Ground-state conditions on ⟨Z⟩ for the spin-1/2 XXZ model in a field on a 1/9-depleted square lattice, J = (0.5, 1, −0.6), Δ = 0.5, h = 0.8

Spins 1/2 with Pauli matrices X, Y, Z sit on an infinite square lattice with 1/9 of its sites removed. Its 2D cell has eight sites (A1 to A4, B1 to B4), and B1(1,0) is B1 shifted by (1,0) cells. Each cell's 14 bonds form three symmetry classes:
class 1, J₁ = 0.5: A1–B1(1,0), A1–B2, A2–B2(0,1), A2–B3(1,0), A3–B1, A3–B4, A4–B3, A4–B4(0,1) (making octagons)
class 2, J₂ = 1: B1–B3, B2–B4 (making dimers)
class 3, J₃ = −0.6: A1–A2, A1–A3, A2–A4, A3–A4 (making squares)
H = Σ J (XᵢXⱼ + YᵢYⱼ + Δ ZᵢZⱼ) − h Σ Zᵢ counts each bond once, with Δ = 0.5 and h = 0.8. Bound m(A), the mean of ⟨Z⟩ over the A sites, from both sides, for every periodic state that has the least energy per site, e.

Bounds and ranges are rounded outwards (lower ends down, upper ends up). Widths and percentages come from the printed numbers.

Let t₁, t₂, t₃ be the means of ⟨XX + YY⟩ over each class, z₁, z₂, z₃ those of ⟨ZZ⟩ over each class and m(A), m(B) those of ⟨Z⟩ over each letter's sites. Then e = 0.5 t₁ + 0.25 t₂ − 0.3 t₃ + 0.25 z₁ + 0.125 z₂ − 0.15 z₃ − 0.4 m(A) − 0.4 m(B). Averaged over spin rotations about z, a bond has ⟨XX⟩ = ⟨YY⟩ = t/2. A ground state is stationary, ⟨[H, O]⟩ = 0 for any local O. It is also stable, ⟨P†[H, P]⟩ ≥ 0, as no local operator P can lower its energy (Bratteli–Kishimoto–Robinson). Both conditions are linear in the state, so they survive averaging over symmetries.

Call A1 site 0 and its neighbours B2, B1(1,0), A2, A3 sites 1 to 4. Then
  [H, X₀]/2i = −0.8 Y₀ + 0.25 Y₀Z₁ + 0.25 Y₀Z₂ − 0.3 Y₀Z₃ − 0.3 Y₀Z₄ − 0.5 Z₀Y₁ − 0.5 Z₀Y₂ + 0.6 Z₀Y₃ + 0.6 Z₀Y₄
  [H, Y₀]/2i = 0.8 X₀ − 0.25 X₀Z₁ − 0.25 X₀Z₂ + 0.3 X₀Z₃ + 0.3 X₀Z₄ + 0.5 Z₀X₁ + 0.5 Z₀X₂ − 0.6 Z₀X₃ − 0.6 Z₀X₄
For P = aX₀ + ibY₀, stability reads a²(0.8 m(A) − 0.5 z₁ + 0.6 z₃ − 0.5 t₁ + 0.6 t₃) + 2ab(−0.8 + 0.5 m(B) − 0.6 m(A)) + b²(0.8 m(A) − 0.5 z₁ + 0.6 z₃ − 0.5 t₁ + 0.6 t₃) ≥ 0 for all real a and b. In particular a = ±b gives 0.4 m(A) − z₁ + 1.2 z₃ − t₁ + 1.2 t₃ − 1.6 + m(B) ≥ 0 and 2.8 m(A) − z₁ + 1.2 z₃ − t₁ + 1.2 t₃ + 1.6 − m(B) ≥ 0.
Stationarity of Y₀X₁, with equivalent strings merged and A2(0,−1) as site 5 and B4 as site 6, is
  0.5 m(A) − 0.5 m(B) − 0.25 ⟨X₀X₁Z₂⟩ + 0.3 ⟨X₀X₁Z₃⟩ + 0.3 ⟨X₀X₁Z₄⟩ + 0.25 ⟨Y₀Y₁Z₅⟩ + 0.5 ⟨Y₀Y₁Z₆⟩ − 0.5 ⟨Y₀Z₁Y₅⟩ − ⟨Y₀Z₁Y₆⟩ + 0.5 ⟨Z₀X₁X₂⟩ − 0.6 ⟨Z₀X₁X₃⟩ − 0.6 ⟨Z₀X₁X₄⟩ = 0.

Any state bounds e from above. These repeat a unit along the given cell vectors, perhaps with commuting or disjoint gates on top, so that interval arithmetic can evaluate them on the infinite lattice.
optimized unit | repeated by | e ≤
24 unentangled spins | (1,1) (1,−2) | −0.9253
eight spins with 14 commuting gates exp(−iθSᶻSᶻ), one a bond, in local axes | (1,0) (0,1) | −1.2110
one 16-site cluster | (1,1) (1,−1) | −1.2377
one 16-site cluster joined by two 4-site gates | (1,1) (1,−1) | −1.2575

The matrix ⟨P†Q⟩ over any list of operators is positive semidefinite in every state. A ground state averaged over symmetries keeps its energy, so entries can be equated under translations and 8 point operations, and many vanish or coincide by spin symmetries and time reversal. Optimizing over the remaining entries, or moments, is a semidefinite program, whose dual certificate is verified in interval arithmetic. Lists are centred on A1 and B1, with 1 included, and reach is the sum of an operator's sites' distances from the centre, in bonds. This positivity uses X, Y, Z to reach 2 (36+30); H's own bond strings to reach 3 (42+33); other Pauli strings on bonds to reach 3 (84+66); products of spins two steps apart to reach 2 (117+81). Stability uses X, Y, Z to reach 2 (36+30); bond strings to reach 1 (36+27). The equations come from those short products O of two listed operators whose commutator needs no new moment. Each row minimizes and maximizes m(A), and also e where no trial energy is assumed.
row | constraints | moments | equations | m(A) | width, of the possible 2 | e | seconds for m(A)
1 | positivity, and e at most the unentangled state's | 1229 | 0 | −0.434 to 1.000 | 72% | ≥ −1.2648 | 3
2 | positivity, and e at most the best trial state's | 1229 | 0 | 0.830 to 0.966 | 6.8% | ≥ −1.2648 | 3
3 | positivity and stationarity, with no trial state | 1229 | 68 | −1.000 to 1.000 | 100% | −1.2641 to 1.2072 | 2
4 | row 3, and stability for P on one site | 1229 | 68 | −0.921 to 1.000 | 96% | −1.2641 to −0.2464 | 4
5 | row 3, and stability for sums of one-site operators | 1287 | 73 | −0.514 to 0.989 | 75% | −1.2641 to −0.3978 | 3
6 | row 5, with bond strings in those sums | 1287 | 73 | −0.258 to 0.953 | 61% | −1.2641 to −0.8024 | 4
7 | row 6 without stationarity | 1287 | 0 | −0.294 to 0.954 | 62% | −1.2648 to −0.7870 | 4
8 | row 6, and e at most the best trial state's | 1287 | 73 | 0.856 to 0.950 | 4.7% | ≥ −1.2641 | 4
9 | row 8 with longer lists | 2807 | 184 | 0.895 to 0.948 | 2.7% | ≥ −1.2616 | 29

Row 9 takes X, Y, Z to reach 3 (66+60); three-spin products to reach 2 (162+81) for positivity and X, Y, Z to reach 3 (66+60) for stability. The trial energy alone (row 2) leaves a window of 0.136, stability and stationarity alone (row 6) leave 1.211, and together (row 8) they leave 0.094. With no wavefunction at all, the conditions prove e ≤ −0.8024, which is weaker than even the unentangled state.

The rows' certificates aren't printed. Row 9 gives the best lower bound on e, and a trial state the best upper one. So −1.2616 ≤ e ≤ −1.2575, which is 0.3322 to 0.3363 below the unentangled state's −0.9253. Diagonalizing 16 sites with periods (1,0) (0,2) gives an uncertified −1.2644, which the lower bound rules out for the infinite lattice.
The result is 0.895 ≤ m(A) ≤ 0.948, from row 9. The unentangled state has 0.656, which is ruled out, and the best trial state has 0.947. Row 8 also bounds other symmetry-averaged means:
mean | proved range
t₁ | −0.425 to −0.302
t₂ | −1.901 to −1.739
t₃ | −0.059 to 0.104
XX on A1–A4 (2 steps apart) | −0.062 to 0.075
XX on A1–B4 (2 steps apart) | 0.140 to 0.176
XX on A1–B3 (3 steps apart) | −0.067 to 0.090

At other fields, row 6 needs no trial state to give:
h | m(A) | e | width of e's range, relative to its lower end
0.2 | −0.685 to 0.841 | −1.0747 to −0.6620 | 38%
0.4 | −0.612 to 0.933 | −1.1009 to −0.6618 | 40%
0.6 | −0.513 to 0.952 | −1.1656 to −0.6857 | 41%
1 | 0.060 to 0.953 | −1.3636 to −0.9952 | 27%
1.2 | 0.386 to 0.954 | −1.4633 to −1.1924 | 19%
1.6 | 0.873 to 0.959 | −1.6630 to −1.5691 | 5.6%